Lehmann's bounds on two ¹A₁ levels of HeH₃³⁺ (right-angled pyramid, R = 1.5 bohr)

Two electrons move in the continuum around fixed nuclei: H(1), H(2) and H(3) are each a distance R from He, in three perpendicular directions, where R = 1.5. In atomic units Ĥ = h₁ + h₂ + 1/r₁₂, with h = −∇²/2 − 2/r_He − 1/r_H(1) − 1/r_H(2) − 1/r_H(3). Energies omit the nuclear repulsion, 3·2/1.5 + 3·1/2.121 ≈ 5.414. The point group is C3v, with He at (0, 0, −0.52), H(1) at (1.22, 0, 0.35), H(2) at (−0.61, 1.06, 0.35) and H(3) at (−0.61, −1.06, 0.35). In the sector ¹A₁ (totally symmetric), the levels are E₀ ≤ E₁ ≤ …, with each multiplet counted once. Enclose the lowest few together.

Energy bounds are rounded outwards (lower ones and ρ down, upper ones up), and certified gaps are rounded up. The height above E₀ and its percentage come from the printed bounds.

The states of h below −0.63 are counted by the eigenvalues above 1 of its Birman–Schwinger kernel. Expanding that in 2024 Sturmians, with a bound on the rest, shows that eigenvalue number 30 is at most 0.954, so there are only 29: 10×a₁ + 9×e + a₂. Gaussian orbitals |i⟩ approximate those, and 3×a₁ + 2×e more allow for correlation. Bounds on their residuals prove h ≥ Σ eᵢ|i⟩⟨i| − 0.63(1 − P), where P projects on all 36. These are the main ones used below, with their radius about the centre of charge, their mean inverse distance from each kind of centre (which shows where they sit) and their e:

orbital | √⟨r²⟩ | ⟨1/r_He⟩ | ⟨1/r_H(1)⟩ | e
1a₁ | 0.930 | 1.95 | 0.71 | −4.053
2a₁ | 1.52 | 0.96 | 0.73 | −2.409
3a₁ | 2.24 | 0.71 | 0.48 | −1.712
4a₁ | 2.6 | 0.48 | 0.47 | −1.304
5a₁ | 3.2 | 0.46 | 0.37 | −1.141
6a₁ | 4.2 | 0.38 | 0.30 | −0.926
7a₁ | 3.7 | 0.33 | 0.34 | −0.811

Without repulsion a configuration has its bare energy, the sum of its e. A state with an electron outside P is only known to lie above −4.053 − 0.63 = −4.683, a ceiling on every bound from these orbitals. Bazley's projection restores part of the repulsion: by Cauchy–Schwarz, 1/r₁₂ is at least the operator that is (Q r₁₂ Q)⁻¹ on a set Q of configurations and 0 elsewhere, so that replacement lowers every level.

Alone in Q, a configuration is lifted by 1/⟨r₁₂⟩, which is less than its true ⟨1/r₁₂⟩, while the others stay at their bare energies. The lowest few are:

sector | configuration | bare | ⟨r₁₂⟩ | bare + 1/⟨r₁₂⟩ | ⟨1/r₁₂⟩
¹A₁ | (1a₁)² | −4.053 − 4.053 = −8.106 | 1.097 | −7.19 | 1.23
¹A₁ | 1a₁ 2a₁ | −4.053 − 2.409 = −6.462 | 1.575 | −5.83 | 0.901
¹A₁ | 1a₁ 3a₁ | −4.053 − 1.712 = −5.765 | 2.079 | −5.28 | 0.673
¹A₁ | 1a₁ 4a₁ | −4.053 − 1.304 = −5.357 | 2.642 | −4.98 | 0.480
¹A₁ | 1a₁ 5a₁ | −4.053 − 1.141 = −5.194 | 3.133 | −4.87 | 0.431
¹A₁ | 1a₁ 6a₁ | −4.053 − 0.926 = −4.979 | 3.875 | −4.72 | 0.366
¹A₁ | 1a₁ 7a₁ | −4.053 − 0.811 = −4.864 | 3.564 | −4.58 | 0.328

That projection supplies a ρ ≤ Eₙ. Take the lowest n Ritz functions ψ of K correlated Gaussians, with upper bounds λ and residuals r = (Ĥ − λ)ψ. If their matrix of (Ĥ − x)(Ĥ − ρ) has k negative eigenvalues, then at least k levels lie between x and ρ, so Eₙ₋ₖ > x. That is Lehmann's bound. Even with half its kinetic energy, h is certified to stay above −6.4. So with T the electrons' kinetic energy and any s > 0, Ĥ + c ≥ (T + s)/2 for c = 12.8 + s/2. Dividing the product by Ĥ + c gives a weighted bound, in which (ρ + c)μ takes the place of ‖r‖² when x is near λ, for a certified μ ≥ 2⟨r|(T + s)⁻¹|r⟩. For comparison, "one by one" estimates the gap from applying that to single functions from the top down, each taking as its ρ the better of the result for the level above and Bazley's bound on it.

¹A₁ has 13·14/2 (a₁⊗a₁) + 11·12/2 (e⊗e) + 1·2/2 (a₂⊗a₂) = 158 configurations. With Q made from the lowest orbitals:

orbitals | size of Q | E₀ ≥ | E₁ ≥ | E₂ ≥
1 | 1 | −7.195 | −6.462 | −5.765
2 | 3 | −7.168 | −5.781 | −5.765
4 | 4 | −7.158 | −5.775 | −5.765
5 | 7 | −7.137 | −5.773 | −5.357
8 | 13 | −7.136 | −5.763 | −5.253
13 | 25 | −7.128 | −5.745 | −5.248
18 | 44 | −7.123 | −5.744 | −5.233
29 | 101 | −7.119 | −5.735 | −5.232
32 | 122 | −7.102 | −5.734 | −5.211
36 | 158 | −7.073 | −5.691 | −5.204

Take n = 2, ρ = −5.204, s = 2 and c = 13.8. In brackets is each Ritz value's gap to its weighted lower bound, with both rounded outwards:

K | λ₀ | λ₁ | seconds
4 | −6.897 (2.282) | −5.505 (2.334) | 0.5
8 | −6.973 (0.373) | −5.590 (1.483) | 1.1
16 | −7.000 (0.075) | −5.624 (0.554) | 2.1
32 | −7.005 (0.016) | −5.635 (0.099) | 6.2
64 | −7.0067 (0.0021) | −5.637 (0.014) | 21
128 | −7.00685 (0.00028) | −5.6376 (0.0017) | 71

At K = 128, the certified gaps compare with the estimates from the matrix's diagonal alone:

level | ‖r‖²/(ρ − λ) | unweighted gap | μ(ρ + c)/(ρ − λ) | weighted gap | one by one
E₀ | 0.299/1.80285 ≈ 0.17 | 0.18 | 5.62×10⁻⁵·8.596/1.80285 ≈ 0.00027 | 0.00028 | 0.00034
E₁ | 0.275/0.4336 ≈ 0.63 | 0.63 | 8.08×10⁻⁵·8.596/0.4336 ≈ 0.0016 | 0.0017 | 0.0016

level | leading configurations (uncertified) | best enclosure | height above E₀
E₀ | (1a₁)² 94% | [−7.00713, −7.00685] | —
E₁ | 1a₁ 2a₁ 89% | [−5.6393, −5.6376] | [1.36755, 1.36953] (±0.072%)